A correlation in the two-species Widom–Rowlinson gas on the honeycomb lattice

The infinite honeycomb lattice has sites A and B in each cell (x,y). The bonds are A–B, A–B(−1,0), A–B(0,−1) and their translates, where a bare letter means cell 0. Each site is empty (0, with n = 0) or holds a particle a or b (n = 1). cᵢⱼ is 1 for two particles of different species and otherwise 0. The Boltzmann weight has a factor (1 − cᵢⱼ) for each bond and (1/4)^nᵢ for each site. Bound ⟨nᵢnⱼ⟩ on sites B and B(1,0), averaged over the lattice's symmetries, in any periodic Gibbs state.

Bounds are rounded outwards (lower ones down, upper ones up), and the gaps between them come from the printed numbers.

Averaging over lattice symmetries and permuting the species keeps a state Gibbs. In a Gibbs state any finite set of free sites has Boltzmann probabilities given its boundary (the Dobrushin–Lanford–Ruelle equations), but the boundary's distribution is unknown. So any quantity's average lies between its least and greatest conditional mean, and terms that average to zero by symmetry may be added to it first. The tables give these conditional means, with one boundary state for each distinct row of means, and in each ⟨X⟩ is the wanted average. Boundary states that break an exclusion, or leave the free sites no allowed state, cannot occur and are left out.

Let site 0 = A be free, with the boundary 1 = B, 2 = B(−1,0), 3 = B(0,−1). Take X = (n₁n₂ + n₁n₃ + n₂n₃)/3, Y = n₀ and V = (n₁ + n₂ + n₃)/3. By symmetry ⟨Y⟩ = ⟨V⟩.
boundary | odds 0:a:b | X | Y | V | X + (15/17)(Y − V)
000 | 4:1:1 | 0 | 1/3 | 0 | 5/17
00a | 4:1:0 | 0 | 1/5 | 1/3 | −0.118
0aa | 4:1:0 | 1/3 | 1/5 | 2/3 | −0.078
0ab | 1:0:0 | 1/3 | 0 | 2/3 | −0.255
aaa | 4:1:0 | 1 | 1/5 | 1 | 5/17
aab | 1:0:0 | 1 | 0 | 1 | 0.118
X is least at 000 and 00a, so ⟨X⟩ ≥ 0. X + (15/17)(Y − V) is greatest at 000 and aaa, so ⟨X⟩ ≤ 5/17.

Let sites 0 = B(−1,0) and 1 = A be free, with the boundary 2 = A(−1,0), 3 = A(−1,1), 4 = B, 5 = B(0,−1). Take X = (n₀n₄ + n₀n₅ + n₁n₂ + n₁n₃)/4, Y = (n₀ + n₁)/2, V = (n₂ + n₃ + n₄ + n₅)/4 and W = (n₂n₃ + n₄n₅)/2. By symmetry ⟨Y⟩ = ⟨V⟩ and ⟨X⟩ = ⟨W⟩.
boundary | odds 00:0a:0b:a0:aa:b0:bb | X | Y | V | W | X + (4/35)(Y − V) − (4/27)(X − W) | X + (5/19)(Y − V) + (1/34)(X − W)
0000 | 16:4:4:4:1:4:1 | 0 | 5/17 | 0 | 0 | 0.034 | 0.077
000a | 16:4:0:4:1:4:0 | 9/116 | 7/29 | 1/4 | 0 | 0.065 | 0.0776
00aa | 16:4:0:4:1:4:0 | 9/58 | 7/29 | 1/2 | 1/2 | 0.177 | 0.077
00ab | 4:0:0:1:0:1:0 | 1/6 | 1/6 | 1/2 | 1/2 | 0.178 | 0.069
0a0a | 16:4:0:4:1:0:0 | 1/10 | 1/5 | 1/2 | 0 | 0.051 | 0.024
0a0b | 4:0:1:1:0:0:0 | 1/12 | 1/6 | 1/2 | 0 | 373/11340 | −0.002
0aaa | 16:4:0:4:1:0:0 | 3/20 | 1/5 | 3/4 | 1/2 | 0.139 | −0.005
0aab | 4:0:0:1:0:0:0 | 1/10 | 1/10 | 3/4 | 1/2 | 0.085 | −0.083
0abb | 4:0:1:1:0:0:0 | 1/8 | 1/6 | 3/4 | 1/2 | 0.114 | −0.040
aaaa | 16:4:0:4:1:0:0 | 1/5 | 1/5 | 1 | 1 | 0.227 | −0.034
aaab | 4:0:0:1:0:0:0 | 1/10 | 1/10 | 1 | 1 | 0.130 | −0.163
aabb | 4:0:1:1:0:0:0 | 1/6 | 1/6 | 1 | 1 | 0.195 | −0.077
abab | 1:0:0:0:0:0:0 | 0 | 0 | 1 | 1 | 0.034 | −0.293
X + (4/35)(Y − V) − (4/27)(X − W) is least at 0a0b, so ⟨X⟩ ≥ 373/11340. X + (5/19)(Y − V) + (1/34)(X − W) is greatest at 000a, so ⟨X⟩ ≤ 0.0776.

Using every such identity gives a linear program for the boundary states' probabilities. Each row below adds one set of free sites, which replaces any that it contains. Gaps are relative to |⟨nᵢnⱼ⟩|, which is 0.0634 at the last row's midpoint.
region added | unknowns | ⟨nᵢnⱼ⟩ ≥ | ⟨nᵢnⱼ⟩ ≤ | gap | time
each single site | 6 | 0.000 | 0.295 | 465% | <0.01 s
B(−1,0), A | 17 | 0.033 | 0.077 | 69% | <0.01 s
B(0,−1), A(1,−1), A | 70 | 0.0597 | 0.0693 | 15% | 0.03 s
A, B, A(1,0), A(0,1) | 76 | 0.0604 | 0.0693 | 14% | 0.03 s
B(0,−1), A(1,−1), A, B, A(1,0) | 281 | 0.0611 | 0.0656 | 7.1% | 0.6 s
B(0,−1), A(1,−1), B(1,−1), A, B, A(1,0) | 128 | 0.0611 | 0.0656 | 7.1% | 0.2 s

In row 4, the range is [0.0000, 0.0952] from one region and its own symmetries alone, [0.0582, 0.0752] with identities between single sites and [0.0603, 0.0693] with those between pairs. The largest shifts, in total variation, that each neighbour alone can cause in a site's distribution sum to as much as 3×1/5 = 0.600, so Dobrushin's criterion proves the Gibbs state unique. With the weight (1/4)^(nᵢ) changed to w^(nᵢ), row 4 gives [0.0192, 0.0207] at w = 1/10, [0.0378, 0.0421] at w = 1/6, [0.0963, 0.1155] at w = 2/5 and [0.1356, 0.1707] at w = 3/5.